Critical couplings of the parabolic well, from Birman–Schwinger traces

In the continuum in three dimensions, H = −∇² − g v(r) (ħ = 1, mass ½), with v(r) = 1 − r² for r < 1 and v = 0 beyond. Bound states with ℓ = 3 appear at couplings g₁ < g₂ < …. Bound the first two from the sums Tₙ = Σⱼ gⱼ⁻ⁿ, then repeat for ℓ = 4 and for ℓ = 5.

Bounds are rounded outwards (lower ones down, upper ones up). Percentages come from the printed numbers.

At zero energy the radial function is r³f, with f″ + 8f′/r = −g v f and f(0) = 1. It joins 1/r⁴ at r = 1 when the Jost function D(g) = f(1) + f′(1)/7 vanishes. In f = Σ(−g)ⁿfₙ, with f₀ = 1, the step from v fₙ to fₙ₊₁ turns r^p into r^(p+2)/((p + 2)(p + 9)). With D = Σ(−g)ⁿdₙ, so that dₙ₊₁ = ∫₀¹ r v fₙ dr/7:

v f₀ = 1 − r²
f₁ = r²/18 − r⁴/44
d₁ = 1/14 − 1/28 = 1/28 ≈ 0.03571429
v f₁ = r²/18 − 31r⁴/396 + r⁶/44
f₂ = r⁴/792 − 31r⁶/30888 + r⁸/5280
d₂ = 1/504 − 31/16632 + 1/2464 = 5/9504 ≈ 0.0005260943
v f₂ = r⁴/792 − 35r⁶/15444 + 67r⁸/56160 − r¹⁰/5280
f₃ = r⁶/61776 − 7r⁸/370656 + 67r¹⁰/9547200 − r¹²/1203840
d₃ = 1/33264 − 5/123552 + 67/3931200 − 1/443520 = 379/86486400 ≈ 4.382192×10⁻⁶
d₄ ≈ 2.372267×10⁻⁸, d₅ ≈ 9.053038×10⁻¹¹, d₆ ≈ 2.571264×10⁻¹³

Decimals are shown rounded, and later steps use unrounded values. D is the determinant Π(1 − g/gⱼ) of a positive kernel, so T₁ = d₁, T₂ = d₁T₁ − 2d₂, and so on by Newton's identities:

T₂ = 1/784 − 5/4752 = 13/58212 ≈ 0.0002233217
T₃ = 13/1629936 − 5/266112 + 379/28828800 = 103/44144100 ≈ 2.333268×10⁻⁶
T₄ = 103/1236034800 − 65/553246848 + 379/2421619200 − 60727/639967910400 ≈ 2.745890×10⁻⁸
T₅ ≈ 3.372082×10⁻¹⁰, T₆ ≈ 4.214687×10⁻¹²

Positivity means Tₙ^(−1/n) < g₁ < Tₙ₋₁/Tₙ. By Bonferroni's inequalities, the first zero of D cut off at order n is a lower bound for odd n and an upper one for even n. A validated node count gives 78.850 < g₁ < 78.851, and brackets give each printed bound's relative error, from the middle of that interval.

n | Tₙ^(−1/n) | Tₙ₋₁/Tₙ | zero at order n
1 | 28.0 (64%) | none | 28.0 (64%)
2 | 66.9 (15%) | 160.0 (103%) | none
3 | 75.3 (4.5%) | 95.8 (21%) | 48.8 (38%)
4 | 77.6 (1.6%) | 85.0 (7.8%) | none
5 | 78.41 (0.56%) | 81.5 (3.4%) | 68.3 (13%)
6 | 78.68 (0.22%) | 80.1 (1.6%) | none

Four traces also define a 2×2 Ritz problem, (T₁ − gT₂)(T₃ − gT₄) = (T₂ − gT₃)², or g² − 668.0032g + 48629.35 = 0. Its roots G₁ ≈ 83.148 and G₂ ≈ 584.86 give g₁ ≤ 83.2, 1.4 times closer than T₃/T₄, and g₂ ≤ 585. Taking G₂⁻⁴ ≈ 8.55×10⁻¹² out of T₄ raises that trace's bound from 77.6835 to g₁ ≥ 77.6896, which removes 0.52% of its error. Taking G₁⁻³ ≈ 1.7396×10⁻⁶ out of T₃ gives g₂ ≥ 118, which is 28% below the node count's g₂ ≈ 163.85.

For ℓ = 4, the divisor is (p + 2)(p + 11) and D = f(1) + f′(1)/9:
v f₀ = 1 − r²
f₁ = r²/22 − r⁴/52
d₁ = 1/18 − 1/36 = 1/36 ≈ 0.02777778
v f₁ = r²/22 − 37r⁴/572 + r⁶/52
f₂ = r⁴/1144 − 37r⁶/51480 + r⁸/7072
d₂ = 1/792 − 37/30888 + 1/3744 = 41/123552 ≈ 0.0003318441
d₃ = 1457/630115200, d₄ ≈ 1.072145×10⁻⁸
T₂ = 1/1296 − 41/61776 = 5/46332 ≈ 0.0001079168
T₃ = 5/1667952 − 41/4447872 + 1457/210038400 = 127/177219900 ≈ 7.166238×10⁻⁷
T₄ ≈ 1.9906217×10⁻⁸ − 3.5811543×10⁻⁸ + 6.4229878×10⁻⁸ − 4.2885815×10⁻⁸ ≈ 5.438737×10⁻⁹
Then g² − 1004.893g + 112565.4 = 0, so 116.4 ≤ g₁ ≤ 128.5 and, from T₃, 159 ≤ g₂ ≤ 877.

For ℓ = 5, the divisor is (p + 2)(p + 13) and D = f(1) + f′(1)/11:
v f₀ = 1 − r²
f₁ = r²/26 − r⁴/60
d₁ = 1/22 − 1/44 = 1/44 ≈ 0.02272727
v f₁ = r²/26 − 43r⁴/780 + r⁶/60
f₂ = r⁴/1560 − 43r⁶/79560 + r⁸/9120
d₂ = 1/1144 − 43/51480 + 1/5280 = 47/205920 ≈ 0.0002282440
d₃ = 1817/1330243200, d₄ ≈ 5.533792×10⁻⁹
T₂ = 1/1936 − 47/102960 = 17/283140 ≈ 0.00006004097
T₃ = 17/12458160 − 47/9060480 + 1817/443414400 = 461/1676660700 ≈ 2.749513×10⁻⁷
T₄ ≈ 6.2488927×10⁻⁹ − 1.37039897×10⁻⁸ + 3.10435374×10⁻⁸ − 2.21351699×10⁻⁸ ≈ 1.453271×10⁻⁹
Then g² − 1417.151g + 226803.3 = 0, so 161.9 ≤ g₁ ≤ 184 and, from T₃, 206 ≤ g₂ ≤ 1234.

In these two cases node counts give g₁ ≈ 119.31 and 167.69, and g₂ ≈ 220.82 and 285.63, so g₂/g₁ goes from 2.08 to 1.85 and 1.70. Bargmann's 1/T₁ now falls short of g₁ by 70% and 74%, and T₂^(−1/2) by 19% and 23%. These intervals don't order the second ℓ = 3 level and the first ℓ = 5 level, which the node count puts at g ≈ 163.85 and 167.69.